The magnetization curve of the spin-½ Heisenberg distorted diamond chain

Each cell n ∈ ℤ has spins aₙ, bₙ and cₙ of length ½ (ħ = 1), and

H = H₀ − h Sᶻ_total, with H₀ = Σₙ [aₙ·bₙ + cₙ·aₙ₊₁ + 1.5 bₙ·cₙ + 2 (aₙ·cₙ + bₙ·aₙ₊₁)].

Bound M, the ground state's Sᶻ per cell, for h ≥ 0.

Bounds on energies, M and h are rounded outwards (lower ones down, upper ones up). Widths come from the printed bounds.

Let e(h) be the ground-state energy per cell. At h = 2.8, the translates of

K = a₁·b₁ + c₁·a₂ + 1.5 b₁·c₁ + 1.25 a₁·c₁ + 0.75 a₂·c₂ + 2 b₁·a₂ − 1.25 aᶻ₁ − 1.55 aᶻ₂ − 2.75 bᶻ₁ − 0.05 bᶻ₂ − 2.25 cᶻ₁ − 0.55 cᶻ₂

add up to H. The lowest sectors of K begin at −2.477 for total Sᶻ = −1 (15 states), −3.373 for 0 (20), −3.423 for 1 (15) and −3.470 for 2 (6). So e(2.8) ≥ −3.470.

Below, L ≤ e comes in the same way from clusters of up to ten spins, with the best added operator that cancels between translates. These are separate certificates, which are not printed, and L(2.8) = −3.38859 improves on the bound from K. A matrix-product state with ⟨H₀⟩ ≤ ε and magnetization m (both rounded safely) gives e ≤ U = ε − hm, rounded up. Reversing all spins shows that M ≥ 0 for h > 0. A ground state at h is a trial state at h′, so (h′ − h)M ≤ U(h) − L(h′), and the best h′ on each side gives the last column. A cluster certificate proves M = 1.5 for h > 4.501.

h | ε | m | U | L | proved M
0 | −2.1987 | 0 | −2.1987 | −2.212 | within ±0.11
0.4 | −2.1596 | 0.18 | −2.2316 | −2.24071 | 0.04 to 0.40
0.8 | −1.98802 | 0.5 | −2.38802 | −2.38832 | 0.36 to 0.51
1.2 | −1.98802 | 0.5 | −2.58802 | −2.58829 | 0.4992 to 0.5004
1.6 | −1.98802 | 0.5 | −2.78802 | −2.78833 | 0.49962 to 0.50048
2 | −1.98802 | 0.5 | −2.98802 | −2.98839 | 0.49975 to 0.50072
2.4 | −1.98802 | 0.5 | −3.18802 | −3.18848 | 0.4998 to 0.5015
2.8 | −1.98802 | 0.5 | −3.38802 | −3.38859 | 0.499 to 0.550
3.2 | −1.5151 | 0.6502 | −3.5957 | −3.608 | 0.51 to 0.85
3.6 | −0.7966 | 0.863 | −3.9034 | −3.932 | 0.73 to 1.01
4 | −0.1484 | 1.0334 | −4.282 | −4.305 | 0.87 to 1.19
4.4 | 0.9133 | 1.2847 | −4.7393 | −4.757 | 1.08 to 1.47
4.8 | 1.875 | 1.5 | −5.325 | −5.325 | 1.5

The trial energy −1.98802 − 0.5h exceeds L(0.8) by at most 0.0003 and L(2.8) by at most 0.00057, so 0.5 − 0.0003/(h − 0.8) ≤ M ≤ 0.5 + 0.00057/(2.8 − h) in between. For 1.3 ≤ h ≤ 2.3, this keeps M within 0.4994 to 0.5012, where 1/2 is 1/3 of saturation. The trial state at h = 0.8 has, averaged over n, ⟨aᶻₙ⟩ = −0.227, ⟨bᶻₙ⟩ = 0.364, ⟨cᶻₙ⟩ = 0.364, ⟨aₙ·bₙ⟩ = −0.156, ⟨cₙ·aₙ₊₁⟩ = −0.156, ⟨bₙ·cₙ⟩ = 0.178, ⟨aₙ·cₙ⟩ = −0.486 and ⟨bₙ·aₙ₊₁⟩ = −0.486.

At h = 2, the rows 0.8 and 2.8 give (−2.38832 + 2.98802)/1.2 ≤ M ≤ (−2.98802 + 3.38859)/0.8. That interval depends on the cluster (a run of sites in the order a₁, b₁, c₁, a₂, …) as follows. The row a₁…c₂ beats the −3.470 of K on the same cluster, because K has only simple weights and no other added operator.

best of up to three clusters of each length, by the sum of both L | L(0.8) | L(2.8) | M(2) | width, as a part of saturation | time
a₁…a₂ | −3.067 | −3.515 | 0 to 0.66 | 44% | 0.08 s
b₁…c₂ | −2.453 | −3.66 | 0.44 to 0.84 | 27% | 0.1 s
a₁…c₂ | −2.416 | −3.416 | 0.476 to 0.535 | 3.9% | 0.2 s
a₁…a₃ | −2.3969 | −3.4 | 0.492 to 0.515 | 1.5% | 0.3 s
b₁…c₃ | −2.3912 | −3.3933 | 0.4973 to 0.5066 | 0.62% | 0.6 s
a₁…c₃ | −2.3903 | −3.3903 | 0.4981 to 0.5029 | 0.32% | 1 s
first table (up to 10 spins) | −2.38832 | −3.38859 | 0.49975 to 0.50072 | 0.065% | 12 s

The rounded table can't prove an exactly flat plateau, but it limits how wide one can be. A state of magnetization M has ⟨H₀⟩ ≥ L + hM for every row of the first table. To be a ground state it must lie at or below every trial energy, which is possible only between the fields listed here for chosen values of M.

M | ⟨H₀⟩ ≥ | lowest h | highest h
0 | −2.212 | 0 | (−2.1596 + 2.212)/0.18 ≤ 0.30
1/2 | −1.98829 | (−1.98829 + 2.1596)/(0.5 − 0.18) ≥ 0.53 | (−1.5151 + 1.98829)/(0.6502 − 0.5) ≤ 3.16
1 | −0.305 | (−0.305 + 0.7966)/(1 − 0.863) ≥ 3.58 | (0.9133 + 0.305)/(1.2847 − 1) ≤ 4.28